Proving Temple's hypothesis for ¹A₁, ³A₁ and ³B₂ in Li₂H₂⁶⁺ (T shape, R = 1.25 bohr)

Two electrons move in the continuum around fixed nuclei: H(1), H(2) and Li(2) are each a distance R from Li(1), with H(1) and H(2) opposite and Li(2) at right angles to them, where R = 1.25. In atomic units Ĥ = h₁ + h₂ + 1/r₁₂, with h = −∇²/2 − 3/r_Li(1) − 1/r_H(1) − 1/r_H(2) − 3/r_Li(2). Energies omit the nuclear repulsion, 2·3/1.25 + 9/1.25 + 2·3/1.768 + 1/2.5 ≈ 15.794. The point group is C2v, with Li(1) at (0, 0, −0.47), H(1) at (0, 1.25, −0.47), H(2) at (0, −1.25, −0.47) and Li(2) at (0, 0, 0.78). In each of the sectors ¹A₁ (totally symmetric), ³A₁ and ³B₂ (transforming like y), the levels are E₀ ≤ E₁ ≤ …, with each multiplet counted once. How much repulsion must a bound on E₁ keep for Temple's inequality to bound E₀?

Bounds are rounded outwards (lower ones and ρ down, upper ones up). Gaps and widths come from the printed numbers, and the gaps are rounded up.

For a normalized ψ of K symmetrized correlated Gaussians, λ = ⟨Ĥ⟩ is an upper bound and r = (Ĥ − λ)ψ is the residual. If λ < ρ ≤ E₁, then (Ĥ − E₀)(Ĥ − ρ) ≥ 0, which gives Temple's E₀ ≥ λ − ‖r‖²/(ρ − λ). Even with half its kinetic energy, h is certified to stay above −14.3. So with T the electrons' kinetic energy and any s > 0, Ĥ + c ≥ (T + s)/2 for c = 28.6 + s/2. Dividing the product by Ĥ + c discounts the residual's short wavelengths, and gives the weighted bound E₀ ≥ λ − μ(ρ + c)/(ρ − λ) for a certified μ ≥ 2⟨r|(T + s)⁻¹|r⟩. Both norms are rounded up far enough to cover the rounding of λ.

The states of h below −1.46 are counted by the eigenvalues above 1 of its Birman–Schwinger kernel. Expanding that in 2024 Sturmians, with a bound on the rest, shows that eigenvalue number 30 is at most 0.982, so there are only 29: 12×a₁ + 7×b₂ + 7×b₁ + 3×a₂. Gaussian orbitals |i⟩ approximate those, and 4×a₁ + b₂ + 2×b₁ more, marked °, allow for correlation. Bounds on their residuals prove h ≥ Σ eᵢ|i⟩⟨i| − 1.46(1 − P), where P projects on all 36. These are the main ones used below, with their radius about the centre of charge, their mean inverse distance from each kind of centre (which shows where they sit) and their e:

orbital | √⟨r²⟩ | ⟨1/r_Li(1)⟩ | ⟨1/r_H(1)⟩ | ⟨1/r_Li(2)⟩ | e
1a₁ | 0.723 | 2.32 | 0.74 | 1.47 | −8.825
2a₁ | 0.892 | 1.63 | 0.64 | 2.44 | −7.618
1b₂ | 1.23 | 0.99 | 0.96 | 0.78 | −4.957
3a₁ | 1.5 | 1.01 | 0.93 | 0.67 | −4.135
4a₁ | 1.4 | 1.05 | 0.65 | 0.97 | −3.787
2b₂ | 1.6 | 0.71 | 0.69 | 0.87 | −3.413
5a₁ | 1.9 | 0.59 | 0.50 | 0.91 | −3.201
3b₂ | 2.3 | 0.63 | 0.58 | 0.52 | −2.629
7a₁ | 2.6 | 0.53 | 0.51 | 0.48 | −2.211
8a₁ | 2.6 | 0.58 | 0.48 | 0.53 | −2.177
7b₂ | 3.8 | 0.39 | 0.37 | 0.34 | −1.601
14a₁° | 1.8 | 1.84 | 0.64 | 1.68 | −1.103
16a₁° | 2.0 | 1.34 | 0.54 | 1.75 | −0.593

Without repulsion a configuration has its bare energy, the sum of its e. A state with an electron outside P is only known to lie above −8.825 − 1.46 = −10.285, a ceiling on every bound from these orbitals. Bazley's projection restores part of the repulsion: by Cauchy–Schwarz, 1/r₁₂ is at least the operator that is (Q r₁₂ Q)⁻¹ on a set Q of configurations and 0 elsewhere, so that replacement lowers every level. A bound is set either by an eigenvalue of the matrix inside Q or by something left outside. Q starts from the lowest two configurations. Each later step adds the lowest one outside if that holds the bound down, and otherwise the one that gains most at that step. The first few give a certificate: with their bare energies D on a diagonal and a rounded matrix M ≥ Q r₁₂ Q, completing squares in D + M⁻¹ − x leaves as many negative ones as there are eigenvalues below x. That is done with the exact M⁻¹ and shown rounded, without terms under 0.0005, and rounding M and x can leave it a little below the table's row for the same configurations. The conclusions use each table's last row, and not these short certificates. Each table also shows how far below λ the two bounds on E₀ fall with that ρ, rounded up.

¹A₁ has 16·17/2 (a₁⊗a₁) + 8·9/2 (b₂⊗b₂) + 9·10/2 (b₁⊗b₁) + 3·4/2 (a₂⊗a₂) = 223 configurations. With K = 256 (97 s), λ = −16.328240, ‖r‖² = 0.460, s = 5, c = 31.1 and μ = 9.15×10⁻⁶.

added to Q | its bare energy | ρ set by | ρ | ρ − λ | Temple gap | weighted gap
nothing |  | 1a₁ 2a₁ | −16.443 | −0.114760 | no bound | no bound
(1a₁)² | −8.825 − 8.825 = −17.650 | 1a₁ 2a₁ | −16.443 | −0.114760 | no bound | no bound
1a₁ 2a₁ | −8.825 − 7.618 = −16.443 | (2a₁)² | −15.236 | 1.092240 | 0.422 | 0.000133
(2a₁)² | −7.618 − 7.618 = −15.236 | Q's matrix | −15.106 | 1.222240 | 0.377 | 0.000120
1a₁ 5a₁ | −8.825 − 3.201 = −12.026 | Q's matrix | −15.088 | 1.240240 | 0.371 | 0.000119
2a₁ 3a₁ | −7.618 − 4.135 = −11.753 | Q's matrix | −15.067 | 1.261240 | 0.365 | 0.000117
1a₁ 16a₁° | −8.825 − 0.593 = −9.418 | Q's matrix | −15.053 | 1.275240 | 0.361 | 0.000116
all 223 |  | Q's matrix | −14.911 | 1.417240 | 0.325 | 0.000105

In this order it takes two configurations to lift ρ above λ. For the first three, with x = −15.11:

rows of M | rows of M⁻¹, to four decimals | diagonal of D + M⁻¹ − x
0.920  −0.137  −0.278 | 1.2003  0.1468  0.3028 | −1.3397
−0.137  0.784  0.163 | 0.1468  1.3372  −0.1732 | 0.0042
−0.278  0.163  1.023 | 0.3028  −0.1732  1.0874 | 0.9614

The quadratic form is about −1.340(v₁ − 0.110v₂ − 0.226v₃)² + 1.030(v₃ − 0.136v₂)² + 0.0012v₂². Outside Q nothing is below 1a₁ 3a₁ at −12.960, so E₁ ≥ −15.11, against the table's −15.106.

³A₁ has 16·15/2 (a₁⊗a₁) + 8·7/2 (b₂⊗b₂) + 9·8/2 (b₁⊗b₁) + 3·2/2 (a₂⊗a₂) = 187 configurations. With K = 256 (100 s), λ = −15.6060562, ‖r‖² = 0.448, s = 5, c = 31.1 and μ = 5.02×10⁻⁶.

added to Q | its bare energy | ρ set by | ρ | ρ − λ | Temple gap | weighted gap
nothing |  | 1a₁ 3a₁ | −12.960 | 2.6460562 | 0.170 | 0.0000345
1a₁ 2a₁ | −8.825 − 7.618 = −16.443 | 1a₁ 3a₁ | −12.960 | 2.6460562 | 0.170 | 0.0000345
1a₁ 3a₁ | −8.825 − 4.135 = −12.960 | 1a₁ 4a₁ | −12.612 | 2.9940562 | 0.150 | 0.0000310
1a₁ 4a₁ | −8.825 − 3.787 = −12.612 | Q's matrix | −12.335 | 3.2710562 | 0.137 | 0.0000288
1a₁ 8a₁ | −8.825 − 2.177 = −11.002 | Q's matrix | −12.326 | 3.2800562 | 0.137 | 0.0000288
1a₁ 14a₁° | −8.825 − 1.103 = −9.928 | Q's matrix | −12.321 | 3.2850562 | 0.137 | 0.0000287
1a₁ 7a₁ | −8.825 − 2.211 = −11.036 | Q's matrix | −12.315 | 3.2910562 | 0.137 | 0.0000287
all 187 |  | Q's matrix | −12.287 | 3.3190562 | 0.135 | 0.0000285

Dropping the repulsion already gives ρ > λ. For the first three, with x = −12.336:

rows of M | rows of M⁻¹, to four decimals | diagonal of D + M⁻¹ − x
1.339  −0.033  −0.010 | 0.7473  0.0158  0.0062 | −3.3597
−0.033  1.597  −0.086 | 0.0158  0.6286  0.0382 | 0.0046
−0.010  −0.086  1.419 | 0.0062  0.0382  0.7071 | 0.4311

The quadratic form is about −3.360(v₁ − 0.005v₂ − 0.002v₃)² + 0.431(v₃ + 0.089v₂)² + 0.0012v₂². Outside Q nothing is below 1a₁ 5a₁ at −12.026, so E₁ ≥ −12.336, against the table's −12.335.

³B₂ has 16·8 (a₁⊗b₂) + 9·3 (b₁⊗a₂) = 155 configurations. With K = 256 (84 s), λ = −12.968279, ‖r‖² = 0.344, s = 5, c = 31.1 and μ = 2.56×10⁻⁵.

added to Q | its bare energy | ρ set by | ρ | ρ − λ | Temple gap | weighted gap
nothing |  | 2a₁ 1b₂ | −12.575 | 0.393279 | 0.875 | 0.001206
1a₁ 1b₂ | −8.825 − 4.957 = −13.782 | 2a₁ 1b₂ | −12.575 | 0.393279 | 0.875 | 0.001206
2a₁ 1b₂ | −7.618 − 4.957 = −12.575 | 1a₁ 2b₂ | −12.238 | 0.730279 | 0.472 | 0.000662
1a₁ 2b₂ | −8.825 − 3.413 = −12.238 | Q's matrix | −11.897 | 1.071279 | 0.322 | 0.000459
2a₁ 3b₂ | −7.618 − 2.629 = −10.247 | Q's matrix | −11.883 | 1.085279 | 0.317 | 0.000454
4a₁ 2b₂ | −3.787 − 3.413 = −7.200 | Q's matrix | −11.878 | 1.090279 | 0.316 | 0.000452
2a₁ 7b₂ | −7.618 − 1.601 = −9.219 | Q's matrix | −11.875 | 1.093279 | 0.315 | 0.000451
all 155 |  | Q's matrix | −11.849 | 1.119279 | 0.308 | 0.000441

Dropping the repulsion already gives ρ > λ. For the first three, with x = −11.898:

rows of M | rows of M⁻¹, to four decimals | diagonal of D + M⁻¹ − x
1.401  −0.094  0.014 | 0.7169  0.0456  −0.0024 | −1.1671
−0.094  1.472  −0.135 | 0.0456  0.6874  0.0564 | 0.0104
0.014  −0.135  1.635 | −0.0024  0.0564  0.6163 | 0.2763

The quadratic form is about −1.167(v₁ − 0.039v₂ + 0.002v₃)² + 0.276(v₃ + 0.204v₂)² + 0.0007v₂². Outside Q nothing is below 1a₁ 3b₂ at −11.454, so E₁ ≥ −11.898, against the table's −11.897.

Below, E₀ is enclosed by λ and the smallest gap. Separate Ritz calculations bound E₁ from above. The width of E₀'s enclosure is given relative to the ionization energy (the ion's ground energy, from a separate trial function, less this level's upper bound: −8.814 + 16.328 = 7.514 for ¹A₁, −8.814 + 15.606 = 6.792 for ³A₁, −8.814 + 12.968 = 4.154 for ³B₂).

sector | leading configurations of E₀ → E₁ (uncertified) | E₀ | width | E₁ | E₁ − E₀
¹A₁ | (1a₁)² (92%) → 1a₁ 2a₁ (91%) | [−16.328345, −16.328240] | 0.0014% | [−14.911, −14.742] | [1.417, 1.587]
³A₁ | 1a₁ 2a₁ (over 99%) → 1a₁ 3a₁ (97%) | [−15.6060847, −15.6060562] | 0.00042% | [−12.287, −12.249] | [3.319, 3.358]
³B₂ | 1a₁ 1b₂ (98%) → 2a₁ 1b₂ (92%) | [−12.968720, −12.968279] | 0.011% | [−11.849, −11.809] | [1.119, 1.160]

The second Ritz value of ψ's Gaussians, −12.176 in ³A₁ and −11.805 in ³B₂, is above E₁ and would be a false ρ. The lowest triplet is ³A₁, as the same methods give ³B₂ ≥ −12.968720, ³B₁ ≥ −12.499 and ³A₂ ≥ −11.152.